How much charge puts OH⁸⁺'s 4fφ level at −2?

An electron in ℝ³ has H = −½Δ − λ(8/r_A + 1/r_B) in atomic units, with A and B fixed 1.5 apart. 4fφ is the lowest level with axial angular momentum 3. We enclose the coupling λ at which its energy is −2.

Bounds are rounded outwards (lower ones down, upper ones up), and the denominator ⟨P·WP⟩ is rounded down. Gaps come from the printed bounds.

Put ξ = (r_A+r_B)/1.5, η = (r_B−r_A)/1.5 and ψ = (x+iy)³e^(−1.5ξ)P(ξ,η), with AB along z. Times 2r_Ar_B, the equation becomes LP = λWP, with W = 13.5ξ + 10.5η ≥ 3 and
LP = −(ξ²−1)(P_ξξ − 3P_ξ) − 8ξ(P_ξ − 1.5P) − (1−η²)(P_ηη − 2.25P) + 8ηP_η.
L is symmetric for the weight [(ξ²−1)(1−η²)]³e^(−3ξ), under which ξ and η are independent, with ⟨ξ⟩ = 392/141, ⟨ξ²⟩ = 3559/423, ⟨η²⟩ = 1/9, ⟨η⁴⟩ = 1/33, ⟨η⁶⟩ = 5/429, ⟨η⁸⟩ = 7/1287 and ⟨η¹⁰⟩ = 7/2431.

λ is the lowest eigenvalue of this problem, and Temple's bound needs a floor ρ under the second. The values of 1/λ are the eigenvalues of the attraction relative to −½Δ + 2. For one charge Z they are (1/2)Z times 1/4 (once), 1/5, 1/6, …, from hydrogen's levels at m = 3. By Weyl's inequality, the sum's second is at most A's second plus B's first. So 1/λ₂ ≤ (4)(1/5) + (1/2)(1/4), and ρ = 40/37 will do. Adding the two top ones already gives λ ≥ 8/9.

L acts as
L(1) = 2.25 + 12ξ − 2.25η²,
L(η) = 10.25η + 12ξη − 2.25η³,
L(η²) = −2 + 20.25η² + 12ξη² − 2.25η⁴,
L(η³) = −6η + 32.25η³ + 12ξη³ − 2.25η⁵,
so P = 7 + 9η + 6η² + 2η³ has LP = 3.75 + 84ξ + 80.25η + 108ξη + 105.75η² + 72ξη² + 44.25η³ + 24ξη³ − 13.5η⁴ − 4.5η⁵ and WP = 94.5ξ + 73.5η + 121.5ξη + 94.5η² + 81ξη² + 63η³ + 27ξη³ + 21η⁴.
Then ⟨P·LP⟩/⟨P·WP⟩ ≈ 2544.811/2803.996, the mean, is between 0.90756 and 0.90757, so λ ≤ 0.90757. The residual f = LP − 0.91WP is
3.75 − 1.995ξ + 13.365η − 2.565ξη + 19.755η² − 1.71ξη² − 13.08η³ − 0.57ξη³ − 32.61η⁴ − 4.5η⁵.
Averaged over η, f² is about 36.250 − 27.526ξ + 5.6502ξ², and its exact coefficients give ⟨f²⟩ ≤ 7.27. The variance is at most ⟨f²/W⟩/⟨P·WP⟩, and W ≥ 3 puts that under 7.27/(3×2803.996) ≤ 0.000865. Temple's bound, mean − variance/(ρ − mean), is λ ≥ 0.90756 − 0.000865/(40/37 − 0.90757) ≥ 0.9025.

Goerisch's device recovers what W ≥ 3 wastes: for any polynomial w, ⟨f²/W⟩ ≤ 2⟨fw⟩ − ⟨Ww²⟩ + ⟨(f−Ww)²⟩/3. From 2.43 at w = 0, the best w of degrees (0,1) in ξ and η gives 1.60 (λ ≥ 0.90427), (1,2) gives 0.813 (λ ≥ 0.90588), (1,4) gives 0.276 (λ ≥ 0.90699), (2,6) gives 0.183 (λ ≥ 0.90718) and (4,8) gives 0.166 (λ ≥ 0.90721).

At w = 0, dropping any term but the 7 from 7 + 9η + 6η² + 2η³ leaves [0.025, 0.941] without 9η, [0.691, 0.913] without 6η² and [0.888, 0.908] without 2η³.

Lehmann's method maximizes Temple's bound over all P of given degrees in ξ and η, still with ρ = 40/37. The small w has the same degrees as P, and the large w, which the gap refers to, one more in ξ and two more in η. Each row raises whichever degree turns out to help more.
degrees | λ ≥ (small w) | λ ≥ (large w) | λ ≤ | gap/λ | time
(0,0) | 0.233 | 0.865 | 0.943 | 8.6% | 2 ms
(0,1) | 0.8536 | 0.9015 | 0.9114 | 1.1% | 6 ms
(0,2) | 0.8995 | 0.9063 | 0.9078 | 0.17% | 9 ms
(0,3) | 0.90517 | 0.90708 | 0.90752 | 0.048% | 10 ms
(1,3) | 0.907013 | 0.907322 | 0.907416 | 0.010% | 30 ms
(1,4) | 0.907228 | 0.907363 | 0.907408 | 0.0050% | 40 ms
(2,4) | 0.9073675 | 0.9073944 | 0.9074030 | 0.00095% | 0.1 s
(3,4) | 0.9073879 | 0.9073996 | 0.9074026 | 0.00033% | 0.2 s
(3,5) | 0.9073976 | 0.9074010 | 0.9074024 | 0.00015% | 0.2 s

By scaling, charges 8 and 1 at the distance 1.5λ have the energy (−2)/λ². By the virial theorem, distance times energy falls as they part, so OH⁸⁺ at 1.5 has 4fφ below (−2)/0.907403 ≤ −2.204.